Quantum bond vibrations in an acyclic C₁₃H₁₅ skeleton

In a Su–Schrieffer–Heeger model without Coulomb terms, 13 π electrons in all, each of spin ½, move on 13 carbon atoms, bonded along 1–2–3–4–5–6–7–8, 3–13, 4–12, 5–9–10, 9–11. The one-electron matrix h has −t on each of the 12 bonds, and each t is the coordinate of its own untruncated oscillator, with the potential (t − 1)²/κ and the quantum ω. In units of an unstrained bond's hopping, κ = 0.6 and ω = 0.1. Enclose the ground energy E, counted from the free oscillators' zero-point energy.

Bounds are rounded outwards (lower ones down, upper ones up), and both terms of a bond's energy are rounded so as to lower it. The tables' gaps come from the printed numbers.

At t = 1, det(x + h) = x(x² − 2)(x¹⁰ − 10x⁸ + 31x⁶ − 33x⁴ + 11x² − 1). The occupied Hückel levels are −2.266, −1.781, −1.414, −1.095, −0.589, −0.384, 0, the last singly, which before rounding give −15.059. A Lewis structure that doubles 1–2, 3–13, 4–12, 5–6, 7–8, 9–11, at t = 1.6, gives E ≤ −6·2.6 = −15.6.

At any geometry the electrons' energy is at least −tr|X|, with X = h − μ, and tr|X| ≤ tr(A + XA⁻¹X)/2 for every matrix A > 0. That is quadratic in the t's, so H lies above a set of softened harmonic oscillators. For μ = 0 and a diagonal A, each atom adds −A/2. A bond gains −ct², with c the mean of 1/A on its two atoms, and its ground energy is −c/(1 − κc) + (ω/2)(√(1 − κc) − 1).
A = 2, as in McClelland's bound, gives E ≥ −13·1 − 12(0.7143 + 0.0082) = −21.67. Better, take A = 1.5 on the six atoms with one bond, 2 on the three atoms with two bonds and 2.4 on the four atoms with three bonds:
two bonds of type 1–2: c = 7/12, 1 − κc = 13/20, energy −0.8975 − 0.0097
four bonds of type 1–3: c = 13/24, 1 − κc = 27/40, energy −0.8025 − 0.009
one bond of type 2–2: c = 1/2, 1 − κc = 7/10, energy −0.7143 − 0.0082
two bonds of type 2–3: c = 11/24, 1 − κc = 29/40, energy −0.6322 − 0.0075
three bonds of type 3–3: c = 5/12, 1 − κc = 3/4, energy −0.5556 − 0.0067
So E ≥ −(6·1.5 + 3·2 + 4·2.4)/2 − 2·0.9072 − 4·0.8115 − 1·0.7225 − 2·0.6397 − 3·0.5623 = −21.0492.

From above, relaxing the bonds to t = 1 + κp, with p the bond order, moves the levels to −2.98, −2.43, −1.98, −1.64, −1.00, −0.70, 0, at an elastic cost of 3.245. From the unrounded levels, that determinant gives E ≤ −18.240, and mixing in states with one phonon and one electron–hole pair gives E ≤ −18.270 (30 ms). The tables give upper minus lower bound relative to the upper bound's gain over Hückel, here 3.211. The choice A = |X|, with μ at the Fermi level, makes the inequality exact at one geometry, but here μ lies on the half-filled level, so |X| is singular. The first two rows are worked above, and the last bound is a separate certificate with a full matrix A.
A | E ≥ | gap
a number | −21.67 | 106%
by number of bonds | −21.0492 | 87%
optimized (50 ms) | −18.589 | 9.9%

The optimized A leaves frequencies of 0.12, 0.66, 0.68, 0.71, 0.73, 0.75, 0.77, 0.81, 0.83, 0.84, 0.86, 0.87 times ω. Against the determinant it loses 0.349, 51% of that in the potential's minimum and 49% in zero-point energy, while the phonon admixture gains 0.030. Uncertified:
bonds | relaxed t | mean t in the lower bound
1–2 | 1.56 | 1.56
2–3, 4–5 | 1.21 | 1.21
3–4, 5–9 | 1.19 | 1.19
3–13 | 1.53 | 1.52
4–12 | 1.52 | 1.52
5–6 | 1.49 | 1.48
6–7 | 1.25 | 1.25
7–8 | 1.54 | 1.54
9–10, 9–11 | 1.40 | 1.40

one change | range of relaxed t | E ≥, optimized A | E ≤ | gap
ω = 0.03 | as above | −18.468 | −18.249 | 6.9%
ω = 0.3 | as above | −18.914 | −18.323 | 18%
ω = 0.5 | as above | −19.219 | −18.369 | 26%
ω = 1 | as above | −19.923 | −18.462 | 43%
κ = 0.1 | 1.04 to 1.09 | −15.667 | −15.586 | 15%
κ = 0.2 | 1.07 to 1.18 | −16.250 | −16.116 | 13%
κ = 0.3 | 1.10 to 1.28 | −16.832 | −16.650 | 11%
κ = 1.2 | 1.33 to 2.15 | −22.167 | −21.581 | 9.0%
κ = 1.5 | 1.39 to 2.44 | −23.986 | −23.266 | 8.8%